Weighted cluster bounds for the extended Hubbard model on the dimerized chain at n = 1

Spin-½ electrons move on an infinite one-dimensional lattice with sites A and B in each cell. Each cell's bonds, with the far end's cell offset in brackets, are of two types:
  α (strong): A–B, with t = 1, V = −0.5
  β (weak): B–A(1), with t = 0.7, V = −0.35
Each site has two bonds.

  H = Σ_bonds [−t T_ij + V q_i q_j] + Σ_sites (U/2) q_i²,

with T_ij = Σ_σ (c†_iσ c_jσ + h.c.) and q_i = n_i − 1. Here U = 2. There is n = 1 electron per site, and e is the ground-state energy per site. How well do clusters of 2 to 8 sites bound e from below?

Bounds are rounded outwards (lower ones down, upper ones up), and levels are rounded down unless marked “about”. Unless stated otherwise, gaps and percentages come from the printed numbers.

Single bonds. Sharing each site's terms equally among its bonds writes H as a sum of two-site operators h.
  α, 1 per cell: h = −T_12 − 0.5 q_1 q_2 + 0.5(q_1² + q_2²). Its covalent and even ionic singlets form [[0, −2], [−2, 1.5]]. With N = 0 to 4 electrons the lowest levels are 0.5, −0.5, 0.75 − 0.25√73 ≥ −1.3861, −0.5 and 0.5.
  β, 1 per cell: h = −0.7 T_12 − 0.35 q_1 q_2 + 0.5(q_1² + q_2²). Its covalent and even ionic singlets form [[0, −1.4], [−1.4, 1.35]]. The levels are 0.65, −0.2, −0.8793, −0.2 and 0.65.
The minima add, so e ≥ [−1.3861 − 0.8793]/2 = −1.1327.

Upper bounds come from trial states. Uncorrelated sites, filled at random so as to minimize just the on-site terms, have energy 0. A Hartree–Fock state (local spins up to 0.27, hardly any net spin) gives e ≤ −0.54936. Matrix-product states of bond dimension 16 and 40 give e ≤ −0.65844 and −0.65902. A gap is the distance from a lower bound to −0.65902, relative to the energy 0.65902 gained over the uncorrelated sites.

Anderson's clusters. Averaging a ground state over the lattice's symmetries keeps its energy and gives equivalent terms equal means. All sites are equivalent. So if a cluster operator h has the same total coefficient, for each type of term, as one cell of H, then 2e = ⟨h⟩, which is at least the lowest level λ of h over all sectors of particle number and Sᶻ. Particle–hole symmetry makes a chemical potential unnecessary. A cluster's means refer to the lowest state of h, or to a mixture if there are several. The table gives the lower bound on e when each total is shared equally, and when the shares are optimized. Sites are named by position, so B1 is site B of cell 1.
row | sites | bonds | largest sector | equal weights | optimized | gap | seconds
(a) | A0 B0 A1 | 1α 1β | 9 | −0.79483 | −0.74619 | 13% | <0.1
(b) | A0 B0 A1 B1 | 2α 1β | 36 | −0.75074 | −0.73416 | 11% | <0.1
(c) | A0 B0 A1 B1 A2 | 2α 2β | 100 | −0.73519 | −0.68502 | 3.9% | 0.2
(d) | A0 B0 A1 B1 A2 B2 | 3α 2β | 400 | −0.70953 | −0.68252 | 3.6% | 0.3
(e) | A0 B0 A1 B1 A2 B2 A3 | 3α 3β | 1225 | −0.71168 | −0.66886 | 1.5% | 2
(f) | A0 B0 A1 B1 A2 B2 A3 B3 | 4α 3β | 4900 | −0.69382 | −0.66808 | 1.4% | 8
With equal weights (e) loses to some smaller cluster. Optimized, (c) with 5 sites beats every equal-weight row.

Number the sites as listed, from 1. Row (a) has bonds α 12, β 23. Its optimized weights round to
  h = −T_12 − 0.7 T_23 + 0.44 q_1² + 1.61 q_2² − 0.05 q_3² − 0.5 q_1 q_2 − 0.35 q_2 q_3.
With 0, 1, 2, … electrons the lowest levels are about 1.15, −0.45, −1.493, −1.492, −1.493, −0.45, 1.15. The proved minimum gives e ≥ −1.49266/2 = −0.74633. A separate certificate, not shown, has less rounded coefficients, and its own minimum over all particle numbers gives −0.74619.

Row (c) has bonds α 12 34, β 23 45. Its optimized weights round to
  h = −0.28 T_12 − 0.72 T_34 − 0.43 T_23 − 0.27 T_45 + 0.09 q_1² + 0.46 q_2² + 0.81 q_3² + 0.64 q_4² − 0.17 q_1 q_2 − 0.33 q_3 q_4 − 0.13 q_2 q_3 − 0.22 q_4 q_5.
The levels are about 1.15, 0.05, −0.81, −1.14, −1.369, −1.370, −1.369, −1.14, −0.81, 0.05, 1.15. The proved minimum gives e ≥ −1.37027/2 ≥ −0.68514. A separate certificate with less rounded coefficients gives −0.68502.

Row (d) has bonds α 12 34 56, β 23 45. Its optimized weights round to
  h = −0.25(T_12 + T_56)/2 − 0.75 T_34 − 0.7(T_23 + T_45)/2 + 0.05(q_1² + q_6²)/2 + 0.54(q_2² + q_5²)/2 + 1.41(q_3² + q_4²)/2 − 0.1(q_1 q_2 + q_5 q_6)/2 − 0.4 q_3 q_4 − 0.35(q_2 q_3 + q_4 q_5)/2.
The levels are about 1.15, 0.14, −0.69, −1.00, −1.23, −1.30, −1.365, −1.30, −1.23, −1.00, −0.69, 0.14, 1.15. The proved minimum gives e ≥ −1.36505/2 ≥ −0.68253. A separate certificate with less rounded coefficients gives −0.68252.

Row (e) has bonds α 12 34 56, β 23 45 67. In its certificate, h is the sum over rows of the coefficient times the average of the operators.
operators | equal share | mean at equal shares (uncertified) | optimized coefficient, rounded
T_ij on α bonds, total −1:
  T_12 | 1/3 | 1.66 | −0.09
  T_34 | 1/3 | 1.56 | −0.51
  T_56 | 1/3 | 1.44 | −0.4
T_ij on β bonds, total −0.7:
  T_23 | 1/3 | 0.66 | −0.22
  T_45 | 1/3 | 0.73 | −0.35
  T_67 | 1/3 | 0.97 | −0.13
q_i², total 2:
  q_1² | 1/7 | 0.27 | 0.02
  q_2² | 1/7 | 0.30 | 0.16
  q_3² | 1/7 | 0.30 | 0.46
  q_4² | 1/7 | 0.31 | 0.56
  q_5² | 1/7 | 0.30 | 0.48
  q_6² | 1/7 | 0.31 | 0.32
  q_7² | 1/7 | 0.15 | 0
q_i q_j on α bonds, total −0.5:
  q_1 q_2 | 1/3 | −0.23 | −0.06
  q_3 q_4 | 1/3 | −0.21 | −0.24
  q_5 q_6 | 1/3 | −0.18 | −0.2
q_i q_j on β bonds, total −0.35:
  q_2 q_3 | 1/3 | −0.04 | −0.11
  q_4 q_5 | 1/3 | −0.05 | −0.13
  q_6 q_7 | 1/3 | −0.10 | −0.11
The levels are about 1.15, 0.32, −0.40, −0.82, −1.15, −1.27, −1.338, −1.338, −1.338, −1.27, −1.15, −0.82, −0.40, 0.32, 1.15. The proved minimum gives e ≥ −1.33827/2 ≥ −0.66914. A separate certificate with less rounded coefficients gives −0.66886. Equal weights let ⟨T_67⟩ exceed ⟨T_23⟩ by 0.31, and the optimum brings both to about 0.76.

Reweighting (e) gains 0.04282, or 81% of its gap at equal weights. By the unrounded bounds of separate runs, reweighting only q_i² gives 38% of that gain, only T_ij gives 11% and only q_i q_j gives 9%. Reweighting all but q_i² gives 18%, all but T_ij gives 76% and all but q_i q_j gives over 99%.

The gap 0.00984 of (e) splits among the terms of H by the difference of their uncertified means:
term | coefficient per site | mean in the bound | in the best trial state | part of the gap
T_ij on α bonds | −0.5 | 1.50772 | 1.54908 | −0.0207
T_ij on β bonds | −0.35 | 0.75787 | 0.64490 | 0.0395
q_i² | 1 | 0.29508 | 0.28568 | −0.0094
q_i q_j on α bonds | −0.25 | −0.18595 | −0.19622 | 0.0026
q_i q_j on β bonds | −0.175 | −0.04968 | −0.03710 | −0.0022

Result: −0.66808 ≤ e ≤ −0.65902, a gap of 1.4%. The lower bound comes from row (f), by a separate certificate that is not shown. The best mean-field energy found, −0.54936, is too high by 0.10966 to 0.11872.